How low can the lattice energy of rigid-ion GdGaS₃ be, over all crystal structures?

Ions are modelled as classical hard spheres with central point charges: Gd³⁺ of radius 1 Å, Ga³⁺ of radius 0.6 Å and S²⁻ of radius 1.85 Å. Two ions that don't overlap have the energy Z_i Z_j/r, with r in Å, so the unit is e²/(4πε₀ Å), about 14.4 eV. The radii only define a model, which needn't reproduce a real compound. Bound E₀, the infimum of the Ewald energy per formula unit over all periodic arrangements with the composition GdGaS₃, at any density and with any cell.

Bounds are rounded outwards (lower ones down, upper ones up), and the separate crystals' energies up. Gaps come from the printed bounds, as does the final percentage saved, which is rounded up.

Onsager spreads each charge over its ion's surface. By Newton's theorem no pair energy changes, and the total with the self-energies Z²/(2R) is a nonnegative field energy. So E₀ ≥ −(9/1 + 9/0.6 + 12/1.85)/2 ≈ −(9 + 15 + 6.4865)/2 ≥ −15.25. Shells of like sign may overlap, since that only lowers their repulsion. So the cations' shells can grow by δ if the anions' shrink by δ. The best δ solves 9/(1 + δ)² + 9/(0.6 + δ)² = 12/(1.85 − δ)², and δ = 0.68 gives E₀ ≥ −(9/1.68 + 9/1.28 + 12/1.17)/2 ≈ −(5.3571 + 7.0313 + 10.2564)/2 ≥ −11.33.

The contact distances are Gd–Gd 2, Gd–Ga 1.6, Gd–S 2.85, Ga–Ga 1.2, Ga–S 2.45, S–S 3.7, and the radius ratios are 0.54 and 0.32. Each structure type (or its antitype) below has its free parameters tuned within a range and is shrunk until ions touch. Only the nearest shells are listed.
type | S around Gd | S around Ga | touching, to 0.5% | volume (Å³) | E, at most
ilmenite (c/a = 2.98) | 6 at 2.85, 3 at 4.54 | 3 at 2.45, 3 at 2.93 | Gd–S, Ga–S, S–S | 128 | −9.089
tilted perovskite (c/a = 2.46) | 6 at 2.85, 12 at 5.10–5.12 | 3 at 2.45, 6 at 3.85 | Gd–S, Ga–S | 138 | −8.937
cubic perovskite | 12 at 3.70, 24 at 6.41 | 6 at 2.62, 24 at 5.85 | S–S | 143 | −8.514
BaNiO₃ (c/a = 0.82) | 12 at 3.71–3.72, 18 at 6.43–6.44 | 6 at 2.62, 6 at 5.02 | S–S | 145 | −8.238
The first is R-3 (hexagonal axes) with a = 6.674 and c/a = 2.975, Gd at (0, 0, 0.342), Ga at (0, 0, 0.146), S at (0.333, 0.026, 0.247). Separate crystals, (1/2) Gd₂S₃ (corundum type, −8.768 each) + (1/2) Ga₂S₃ (corundum type, −9.589 each), give −9.178, which is lower.
The ilmenite type lies 2.241 above the better smearing bound. No shells overlap in it, so all of that is field energy.

More generally, replace each pair energy by a smooth h_ij(r) that is no larger beyond contact. If the matrix of Fourier transforms ĥ_ij(k) is positive semidefinite, the sum of h over all pairs and self-pairs is a sum of squares over k, so E₀ ≥ −[h_GdGd(0) + h_GaGa(0) + 3h_SS(0)]/2. A semidefinite program takes h_ij as a Gaussian-smoothed pair energy plus a polynomial in r² times a Gaussian, and interval arithmetic verifies it. Its dual is the relaxed optimum, a set of neighbour shells (uncertified, and counted only above 0.02 neighbours) that no crystal need have. Gaps are relative to the best lattice energy found.
method | S touching Gd | S touching Ga | h_GdGd(0), h_GaGa(0), h_SS(0) | lower bound | gap | seconds (per Gaussian width)
ionic radii | – | – | 9.000, 15.000, 2.162 | −15.25 | 66% | –
shifted radii | – | – | 5.357, 7.031, 3.419 | −11.33 | 23% | –
degree 3 | 6.35 | 7.39 | 4.293, 5.288, 3.434 | −9.942 | 8.3% | 1.5
degree 7 | 5.86 | 6.41 | 4.1544, 5.1117, 3.3500 | −9.659 | 5.2% | 2.3
degree 15 | 5.84 | 6.28 | 4.166, 5.125, 3.325 | −9.633 | 5.0% | 4.6
degree 23 | 5.83 | 6.28 | 4.166, 5.125, 3.324 | −9.632 | 4.9% | 5.6
So −9.632 ≤ E₀ ≤ −9.178.

nearest shells | relaxed optimum | ilmenite type
Gd around Gd | 11 at 4.71, 6.19 at 7.54 | 3 at 3.87, 1 at 6.27
Ga around Gd | 1.88 at 4.32, 10.7 at 7.12 | 1 at 3.89, 3 at 4.72
S around Gd | 5.83 at 2.85, 10.4 at 4.98 | 6 at 2.85, 3 at 4.54
Ga around Ga | 10.2 at 3.93, 2.81 at 4.78 | 3 at 3.94, 1 at 5.80
S around Ga | 6.28 at 2.45, 15.5 at 4.56 | 3 at 2.45, 3 at 2.93
S around S | 12.4 at 3.70, 10.7 at 5.59 | 5 at 3.70–3.71, 2 at 3.99
Without the hard cores between like charges, the bound falls to −10.119, and the optimum has S–S pairs at 3.08.

So forming GdGaS₃ from the separate crystals above can save at most 5.0% of their lattice energy.